Rotating before bounding: five Pauli strings on two qubits

Each site has a spin ½ with Pauli matrices X, Y, Z, and a string is a product of these. Enclose the lowest eigenvalue E₀ of
  (a) H = 2Y₁ + X₁X₂ + Z₁X₂ + Z₁Z₂ + Z₁Y₂
  (b) H = Y₁ − X₁X₂ − Z₁X₂ − Z₁Z₂ − Z₁Y₂
  (c) H = 2Y₁ + 2X₁X₂ − 2Z₁X₂ − Z₁Z₂ − 2Z₁Y₂
  (d) H = Y₁ − X₁X₂ + 3Z₁X₂ − Z₁Z₂ + 2Z₁Y₂

Bounds, including intermediate ones, are rounded outwards (lower ones down, upper ones up). Percentages come from the rounded numbers as printed.

(a) A sum Σ aP of mutually anticommuting strings squares to Σ a², so it is at least −√(Σ a²). Splitting the terms into such groups,
  2Y₁ + Z₁X₂ + Z₁Z₂ + Z₁Y₂ ≥ −√(4 + 1 + 1 + 1) = −√7
  X₁X₂ ≥ −1
and E₀ ≥ −1 − √7 ≥ −3.6458.

A unitary U = exp(iθG/2) keeps the spectrum but changes this bound, so G and θ can be chosen to improve it. A string P that anticommutes with G becomes U†PU = cP + i·sPG, where c = cos θ and s = sin θ. G = Z₁X₂ with c = 0.96, s = 0.28 sends
  2Y₁ → 1.92Y₁ − 0.56X₁X₂, X₁X₂ → 0.96X₁X₂ + 0.28Y₁, Z₁Z₂ → 0.96Z₁Z₂ − 0.28Y₂, Z₁Y₂ → 0.96Z₁Y₂ + 0.28Z₂
and gives H′ = 2.2Y₁ + 0.4X₁X₂ + Z₁X₂ + 0.96Z₁Z₂ − 0.28Y₂ + 0.96Z₁Y₂ + 0.28Z₂.

Grouping again,
  2.2Y₁ + Z₁X₂ + 0.96Z₁Z₂ + 0.96Z₁Y₂ ≥ −2.772
  0.4X₁X₂ + 0.28Z₂ − 0.28Y₂ ≥ −0.563
so E₀ ≥ −3.335.

For an upper bound, use the original H and take the state (unnormalized, with Z = 1 on ↑):
  |↑↑⟩ − 7|↑↓⟩ + (5 + i)|↓↑⟩ + (1 + 5i)|↓↓⟩ on sites 1 and 2, with ⟨Y₁⟩ = ⟨X₁X₂⟩ = −2/3, ⟨Z₁X₂⟩ = −1/3, ⟨Z₁Y₂⟩ = ⟨Z₁Z₂⟩ = −8/17
This gives ⟨H⟩ = 2·(−2/3) − 2/3 − 1/3 − 8/17 − 8/17 = −167/51 ≤ −3.2745.

Hence −3.335 ≤ E₀ ≤ −3.2745, a gap of 1.8% of the trial energy's depth below the spectrum's mean (at 0). Numerically (uncertified) E₀ ≈ −3.2907, so the lower bound has 73% of the slack.

(b) Grouping the terms,
  Y₁ − Z₁X₂ − Z₁Z₂ − Z₁Y₂ ≥ −√(1 + 1 + 1 + 1) = −2
  −X₁X₂ ≥ −1
and E₀ ≥ −3.

G = Y₁ with c = 0.96, s = −0.28 sends
  −X₁X₂ → −0.96X₁X₂ − 0.28Z₁X₂, −Z₁X₂ → −0.96Z₁X₂ + 0.28X₁X₂, −Z₁Z₂ → −0.96Z₁Z₂ + 0.28X₁Z₂, −Z₁Y₂ → −0.96Z₁Y₂ + 0.28X₁Y₂
and gives H′ = Y₁ − 0.68X₁X₂ − 1.24Z₁X₂ − 0.96Z₁Z₂ + 0.28X₁Z₂ − 0.96Z₁Y₂ + 0.28X₁Y₂.

Grouping again,
  Y₁ − 1.24Z₁X₂ − 0.96Z₁Z₂ − 0.96Z₁Y₂ ≥ −2.094
  −0.68X₁X₂ + 0.28X₁Z₂ + 0.28X₁Y₂ ≥ −0.787
so E₀ ≥ −2.881.

For an upper bound, use the original H and take the state:
  (6 + i)|↑↑⟩ + (1 + 4i)|↑↓⟩ + (−1 + i)|↓↑⟩ + 7|↓↓⟩ on sites 1 and 2, with ⟨Y₁⟩ = −2/5, ⟨X₁X₂⟩ = 6/7, ⟨Z₁X₂⟩ = 34/105, ⟨Z₁Y₂⟩ = 4/7, ⟨Z₁Z₂⟩ = 67/105
This gives ⟨H⟩ = −2/5 − 6/7 − 34/105 − 67/105 − 4/7 = −293/105 ≤ −2.7904.

Hence −2.881 ≤ E₀ ≤ −2.7904, a gap of 3.2% of the trial energy's depth below the spectrum's mean (at 0). Numerically E₀ ≈ −2.7979, so the lower bound has 92% of the slack.

(c) Grouping the terms,
  2Y₁ − 2Z₁X₂ − Z₁Z₂ − 2Z₁Y₂ ≥ −√(4 + 4 + 1 + 4) = −√13
  2X₁X₂ ≥ −2
and E₀ ≥ −2 − √13 ≥ −5.6056.

G = Y₁ with c = 0.6, s = −0.8 sends
  2X₁X₂ → 1.2X₁X₂ + 1.6Z₁X₂, −2Z₁X₂ → −1.2Z₁X₂ + 1.6X₁X₂, −Z₁Z₂ → −0.6Z₁Z₂ + 0.8X₁Z₂, −2Z₁Y₂ → −1.2Z₁Y₂ + 1.6X₁Y₂
and gives H′ = 2Y₁ + 2.8X₁X₂ + 0.4Z₁X₂ − 0.6Z₁Z₂ + 0.8X₁Z₂ − 1.2Z₁Y₂ + 1.6X₁Y₂.

Grouping again,
  2Y₁ + 2.8X₁X₂ + 0.8X₁Z₂ + 1.6X₁Y₂ ≥ −3.879
  0.4Z₁X₂ − 0.6Z₁Z₂ − 1.2Z₁Y₂ ≥ −1.4
so E₀ ≥ −5.279.

For an upper bound, use the original H and take the state:
  7|↑↑⟩ + (2 + 2i)|↑↓⟩ + (1 − 5i)|↓↑⟩ + (−5 + i)|↓↓⟩ on sites 1 and 2, with ⟨Y₁⟩ = −46/109, ⟨X₁X₂⟩ = −86/109, ⟨Z₁X₂⟩ = 48/109, ⟨Z₁Y₂⟩ = 76/109, ⟨Z₁Z₂⟩ = 41/109
This gives ⟨H⟩ = 2·(−46/109) + 2·(−86/109) − 2·(48/109) − 41/109 − 2·(76/109) = −553/109 ≤ −5.0733.

Hence −5.279 ≤ E₀ ≤ −5.0733, a gap of 4.1% of the trial energy's depth below the spectrum's mean (at 0). Numerically E₀ ≈ −5.0936, so the lower bound has 90% of the slack.

(d) Grouping the terms,
  Y₁ + 3Z₁X₂ − Z₁Z₂ + 2Z₁Y₂ ≥ −√(1 + 9 + 1 + 4) = −√15
  −X₁X₂ ≥ −1
and E₀ ≥ −1 − √15 ≥ −4.8730.

G = Y₁ with c = 0.96, s = 0.28 sends
  −X₁X₂ → −0.96X₁X₂ + 0.28Z₁X₂, 3Z₁X₂ → 2.88Z₁X₂ + 0.84X₁X₂, −Z₁Z₂ → −0.96Z₁Z₂ − 0.28X₁Z₂, 2Z₁Y₂ → 1.92Z₁Y₂ + 0.56X₁Y₂
and gives H′ = Y₁ − 0.12X₁X₂ + 3.16Z₁X₂ − 0.96Z₁Z₂ − 0.28X₁Z₂ + 1.92Z₁Y₂ + 0.56X₁Y₂.

Grouping again,
  Y₁ + 3.16Z₁X₂ − 0.96Z₁Z₂ + 1.92Z₁Y₂ ≥ −3.949
  −0.12X₁X₂ − 0.28X₁Z₂ + 0.56X₁Y₂ ≥ −0.638
so E₀ ≥ −4.587.

For an upper bound, use the original H and take the state:
  5|↑↑⟩ + (−2 − 2i)|↑↓⟩ + (1 − 4i)|↓↑⟩ + (4 − 2i)|↓↓⟩ on sites 1 and 2, with ⟨Y₁⟩ = −8/35, ⟨X₁X₂⟩ = 26/35, ⟨Z₁X₂⟩ = −22/35, ⟨Z₁Y₂⟩ = −24/35, ⟨Z₁Z₂⟩ = 2/7
This gives ⟨H⟩ = −8/35 − 26/35 + 3·(−22/35) − 2/7 + 2·(−24/35) = −158/35 ≤ −4.5142.

Hence −4.587 ≤ E₀ ≤ −4.5142, a gap of 1.6% of the trial energy's depth below the spectrum's mean (at 0). Numerically E₀ ≈ −4.5246, so the lower bound has 86% of the slack.